Spin conditions in density-matrix bounds: hydroxyketene (HOCHCO) with its C1–C2–O2–H2 dihedral at 60°, (6e, 5o)

The model geometry is planar Cs, with these bond lengths in Å: C1–O1 1.17; C1–C2 1.30; C2–O2 1.37; C2–H1 1.09; O2–H2 0.96. Angles: O1–C1–C2 180°, O2–C2–C1 129°, H1–C2–C1 118°, H2–O2–C2 109°. Dihedral: H2–O2–C2–C1 0°. From there the two halves turn rigidly about C2–O2, until the dihedral C1–C2–O2–H2 is 60°. H is the Coulomb Hamiltonian of 6 electrons in the 5 natural orbitals of a CASSCF/cc-pVDZ solution, averaged equally over triplet and singlet, with 12 inner orbitals kept full. This finite model is defined by its integrals in double precision, and its lower bounds say nothing about the continuum.

Orbitals (main atomic weights):
1: π(C1–O1); O1 2p 58%, C1 2p 36%
2: π(C1–O1); O1 2p 68%, C1 2p 31%
3: mixed; C2 2p 55%, O1 2p 27%
4: π*(C1–O1); C1 2p 58%, O1 2p 30%
5: π*(C1–O1, C1–C2); C1 2p 50%, C2 2p 30%

The determinant Φ with occupations |22110⟩ and unpaired spins up lies at −226.4743 hartree. E is H's lowest triplet eigenvalue, in millihartree (mEh) from there, and −E will be called the correlation energy. How much does each way of imposing the spin tighten the lower bound, and can the bounds order the triplet and the singlet of this H?

Energy bounds are rounded outwards (lower ones down, upper ones up). The gaps and percentages that follow come from the printed numbers, and are rounded up where marked ≤.

⟨H⟩ is linear in the one- and two-electron density matrices (the moments), so its minimum under conditions that every state obeys is a lower bound, here certified in interval arithmetic. The minimizing moments are called the optimum. With annihilators a, occupations n = a†a and their total N, ⟨B†B⟩ ≥ 0 for any linear combination B of monomials aa (D), a†a† (Q) or a†a (G). For aaa (T1) or a†aa (T2), the three-electron terms cancel in ⟨B†B + BB†⟩ ≥ 0. T2′ is ⟨B†B + CC†⟩ ≥ 0, where C is of type a†aa and B adds single annihilators to it.

Full CI (45 triplet functions) gives a state Ψ with the leading weights |22110⟩ 0.931, |22011⟩ 0.020, |12111⟩ 0.013, |11220⟩ 0.0097, |11121⟩ 0.0086, |02112⟩ 0.0076 and occupations 1.940, 1.976, 0.994, 1.022, 0.068. Ψ proves E ≤ −55.595 and is numerically exact, so a lower bound's gap to that is its own slack. The lowest singlet (led by |22200⟩ 0.930, |22002⟩ 0.019) is at most −158.003 and the lowest quintet (led by |12111⟩ 0.911, |21111⟩ 0.056) is at most 317.9.

With only ⟨X(N − 6)⟩ = 0, for X = 1 or a†a, every spin is admitted, so the singlet caps the bound at −158.003. ⟨X(S_z − 1)⟩ = 0 admits every S ≥ 1. ⟨S²⟩ = 2 on spin-averaged moments admits mixtures, such as 2/3 singlet and 1/3 quintet (2/3×0 + 1/3×6 = 2). Those trial states give 2/3×(−158.003) + 1/3×317.9 ≈ 0.6, which is above E, so this mixture does no harm. One can also fix ⟨S²⟩ together with any S_z of the triplet. In the top component, S_z = 1, which is Ψ's and has 4 ↑ and 2 ↓ electrons, ⟨S₋S₊⟩ = 2 − 1×2 = 0, so ⟨XS₊⟩ = 0 as well.

Lower bounds on E, with gaps over the correlation energy:
imposed | moments | DQG | DQG+T1 | DQG+T1+T2′ | seconds | ⟨S²⟩ at DQG
no spin | 190 | −163.1 (193%) | −160.0 (188%) | −158.1 (184%) | 0.06/0.1/0.5 | 0.04
S², averaged | 190 | −66.38 (19%) | −60.15 (8.2%) | −56.628 (1.9%) | 0.05/0.09/0.4 | 2.00
S_z = 1 alone | 465 | −56.198 (1.1%) | −55.596 (≤ 0.0018%) | −55.596 (≤ 0.0018%) | 0.2/0.3/1.6 | 2.00
S², S_z = 0 | 465 | −65.69 (18%) | −59.38 (6.8%) | −56.233 (1.1%) | 0.2/0.3/1.9 | 2.00
S², S_z = 1, S₊ | 465 | −56.194 (1.1%) | −55.596 (≤ 0.0018%) | −55.596 (≤ 0.0018%) | 0.4/0.5/2.2 | 2.00

The top component closes 94% of the averaged DQG gap. In a true triplet, the projection theorem gives that component's n↑, n↓ = n/2 ± 1/2 ⟨s·S⟩ for an orbital with occupation n and spin s. At the DQG optima (uncertified):
orbital | n↑, n↓ in Ψ | top component | averaged n | averaged ⟨s·S⟩ | implied n↑, n↓
1 | 0.980, 0.960 | 0.980, 0.959 | 1.933 | 0.018 | 0.976, 0.958
2 | 0.999, 0.977 | 0.999, 0.976 | 1.954 | 0.042 | 0.998, 0.956
3 | 0.969, 0.026 | 0.968, 0.026 | 1.045 | 0.915 | 0.980, 0.065
4 | 1.000, 0.022 | 1.000, 0.023 | 0.966 | 0.976 | 0.971, −0.005
5 | 0.053, 0.015 | 0.054, 0.015 | 0.101 | 0.049 | 0.075, 0.026
No triplet has n₄↓ = −0.005.

Even in the top component, the DQG optimum violates T1, for example on orbitals 1, 2 [π(C1–O1)], 3 [mixed], 4 [π*(C1–O1)] and 5 [π*(C1–O1, C1–C2)]. Take B₁ = a₂↓a₁↓a₁↑, B₂ = a₄↓a₃↓a₁↑, B₃ = a₄↓a₁↓a₁↑ and B₄ = a₅↓a₄↓a₁↑ (braces are anticommutators).
rounded mean of | Ψ | DQG
{B₁†, B₁} = n₁↑n₁↓n₂↓ + (1−n₁↑)(1−n₁↓)(1−n₂↓) = 1 − n₁↑ − n₁↓ − n₂↓ + n₁↑n₁↓ + n₁↑n₂↓ + n₁↓n₂↓ | 0.95235 | 0.95111
{B₂†, B₂} = n₁↑n₃↓n₄↓ + (1−n₁↑)(1−n₃↓)(1−n₄↓) | 0.01932 | 0.01986
{B₃†, B₃} = n₁↑n₁↓n₄↓ + (1−n₁↑)(1−n₁↓)(1−n₄↓) | 0.01420 | 0.01478
{B₄†, B₄} = n₁↑n₄↓n₅↓ + (1−n₁↑)(1−n₄↓)(1−n₅↓) | 0.01064 | 0.01104
{B₁†, B₂} = [n₁↑ + (1−n₁↑)]a†₁↓a†₂↓a₄↓a₃↓ = a†₁↓a†₂↓a₄↓a₃↓ | −0.09391 | −0.09688
{B₁†, B₃} = [n₁↑n₁↓ − (1−n₁↑)(1−n₁↓)]a†₂↓a₄↓ = −(1 − n₁↑ − n₁↓)a†₂↓a₄↓ | 0.01852 | 0.01884
{B₁†, B₄} = [n₁↑ + (1−n₁↑)]a†₁↓a†₂↓a₅↓a₄↓ = a†₁↓a†₂↓a₅↓a₄↓ | −0.06428 | −0.06703
{B₂†, B₃} = [n₁↑n₄↓ − (1−n₁↑)(1−n₄↓)]a†₃↓a₁↓ = −(1 − n₁↑ − n₄↓)a†₃↓a₁↓ | 0.00161 | 0.00167
{B₂†, B₄} = −[n₁↑n₄↓ − (1−n₁↑)(1−n₄↓)]a†₃↓a₅↓ = (1 − n₁↑ − n₄↓)a†₃↓a₅↓ | 0.00016 | 0.00020
{B₃†, B₄} = −[n₁↑n₄↓ − (1−n₁↑)(1−n₄↓)]a†₁↓a₅↓ = (1 − n₁↑ − n₄↓)a†₁↓a₅↓ | 0.00210 | 0.00177
For B = B₁ + 5B₂ − 2B₃ + 6B₄, the last column gives ⟨B†B + BB†⟩ = 0.95111 + 25×0.01986 + 4×0.01478 + 36×0.01104 − 10×0.09688 − 4×0.01884 − 12×0.06703 − 20×0.00167 + 60×0.00020 − 24×0.00177 = −0.00823, against 0.01765 in Ψ. Alone, this 4×4 block gives E ≥ −56.188, closing 1.0% of the gap.

With averaged moments, the DQG optimum violates T1, for example on orbitals 2 [π(C1–O1)] and 4 [π*(C1–O1)]. For B = a₄↓a₄↑a₂↑, {B†, B} = n₂↑n₄↑n₄↓ + (1−n₂↑)(1−n₄↑)(1−n₄↓) = 1 − n₂↑ − n₄↑ − n₄↓ + n₂↑n₄↑ + n₂↑n₄↓ + n₄↑n₄↓ has the mean 0.011 in the averaged Ψ, but −0.014 in that optimum.

With averaged moments, the DQG optimum violates T2, for example on orbitals 4 [π*(C1–O1)] and 5 [π*(C1–O1, C1–C2)]. For B = a†₅↓a₄↓a₄↑, {B†, B} = n₄↑n₄↓(1−n₅↓) + (1−n₄↑)(1−n₄↓)n₅↓ = n₅↓ + n₄↑n₄↓ − n₄↑n₅↓ − n₄↓n₅↓ has the mean 0.016 in the averaged Ψ, but −0.013 in that optimum.

The singlet is bounded with averaged moments and ⟨S²⟩ = 0. With the top component's bounds and the two trial energies, that encloses its height above the triplet.
conditions | singlet ≥ | at least | at most
DQG | −161.12 | −161.12 − (−55.595) = −105.525 | −158.003 − (−56.194) = −101.809
DQG+T1 | −159.743 | −159.743 − (−55.595) = −104.148 | −158.003 − (−55.596) = −102.407
DQG+T1+T2′ | −158.083 | −158.083 − (−55.595) = −102.488 | −158.003 − (−55.596) = −102.407
DQG proves that the singlet is the lower of the two in these orbitals, and the last rung pins the splitting to a width of 0.081, or 0.079% of the trial energies' difference.